Local energies of the spin-(3/2, 1) Ising chain with a field along x

Each cell n ∈ ℤ has spins aₙ and bₙ of lengths 3/2 and 1 (ħ = 1), and

H = Σₙ [−aᶻₙbᶻₙ − bᶻₙaᶻₙ₊₁ − 2 (aˣₙ + bˣₙ)].

Bound the ground-state energy per cell, e, by Barta's inequality with Jastrow functions.

Bounds are rounded outwards (lower ones down, upper ones and ⟨H⟩ up), but a fraction's decimal after ≈ is rounded to the nearest. Gaps come from the printed bounds.

No off-diagonal element in the z basis is positive. The ground state is then nonnegative, so for any ψ > 0, e is an average of the local energy Hψ/ψ per cell over configurations, and at least its minimum. For spins of length s and z component m, put ψ = φ Π √binomial(2s, s + m). A step from m to m ± 1 then contributes s ∓ m in place of a square root. A pattern lists the sites in the order a₁, b₁, a₂, … and repeats. In patterns, +, 0 and − are m = 1, 0 and −1. Single and double arrows are m = ±½ and ±3/2.

For φ = 1 the local energy is −8 on ⇑+, −5 on ⇑0, −2 on ⇑− and −6 on ↑+, and a search of all patterns finds nothing lower than −8.

For φ = Πₙ u^((aᶻₙ)²) v^((bᶻₙ)²), lowering aᶻₙ multiplies φ by u^(−2aᶻₙ + 1); lowering bᶻₙ, by v^(−2bᶻₙ + 1) (with the values before the move).

pattern | local energy | at u = 4/3, v = 5/4
⇑+ | −3 − 3u⁻² − 2v⁻¹ | −6.2875
⇑0 | −3u⁻² − 2v | −4.1875
⇑− | 3 − 3u⁻² − 2v⁻¹ | −0.2875
↑+ | −3 − 2v⁻¹ − u² | −6.3778
↑0 | −2 − 2v − u² | −6.2778

Each piece of the local energy depends on at most two consecutive spins, so a configuration is a path through overlapping words, and the lowest is a cycle. The table shows a few, including the lowest from a search of them all, the pattern ↑+, so e ≥ −287/45 ≈ −6.3778.

For φ = Πₙ u^((aᶻₙ)²) v^(2 (aᶻₙbᶻₙ + bᶻₙaᶻₙ₊₁)) w^((bᶻₙ)²), lowering aᶻₙ multiplies φ by u^(−2aᶻₙ + 1) v^(−2bᶻₙ₋₁ − 2bᶻₙ); lowering bᶻₙ, by v^(−2aᶻₙ − 2aᶻₙ₊₁) w^(−2bᶻₙ + 1).

pattern | local energy | at u = 15/14, v = 9/8, w = 8/7
⇑+ | −3 − 3u⁻²v⁻⁴ − 2v⁻⁶w⁻¹ | −5.4947
⇑0 | −3u⁻² − v⁻⁶w − v⁶w | −5.4940
⇑− | 3 − 3u⁻²v⁴ − 2v⁶w⁻¹ | −4.7338
↑+ | −1 − 2(v⁻⁴ + v⁻²w⁻¹) − u²v⁴ | −5.4701
↑0 | −2 − v⁻²w − v²w − u² | −5.4974

With words of three spins, the search finds no cycle below the pattern ↑0, so e ≥ −5.4974.

A matrix-product state of bond dimension 32 gives e ≤ −5.243. Each row below optimizes one factor for every product of z components of its type and of even degree. Distances count places in the order above. The factors printed above were simplified, so a row of the same type can do better. A gap is the distance to −5.243 as a fraction of |e| ≈ 5.243.

products | factors | e ≥ | gap | some lowest patterns | ⟨H⟩ in ψ | time
one site | 2 | −6.294 | 20% | ⇑+, ↑+, ↑0 | −4.672 | 0.01 s
pairs, distance ≤ 1 | 4 | −5.483 | 4.6% | ⇑+, ⇑0, ↑+ | −5.219 | 0.01 s
pairs, distance ≤ 2 | 6 | −5.374 | 2.5% | ↑+, ⇑+↑+, ↑0↓0 | −5.2364 | 0.04 s
pairs, distance ≤ 3 | 8 | −5.339 | 1.8% | ↑+, ⇑+⇑0, ⇑+↑0 | not computed | 0.2 s
degree ≤ 4, distance ≤ 1 | 8 | −5.445 | 3.9% | ⇑+, ⇑0, ↑+ | −5.226 | 0.06 s
degree ≤ 4, distance ≤ 2 | 20 | −5.313 | 1.3% | ⇑+, ↑+, ↑0 | −5.2398 | 1 s

So local energies and that state give −5.313 ≤ e ≤ −5.243. The lower bound comes from the optimized factors of the row “degree ≤ 4, distance ≤ 2”, by a separate certificate that is not printed. For comparison, locally translation-invariant density matrices on four spins give e ≥ −5.278 (0.3 s), a gap of 0.035, which is 2.0 times narrower than the 0.070 of local energies. Altogether, with those density matrices, −5.278 ≤ e ≤ −5.243.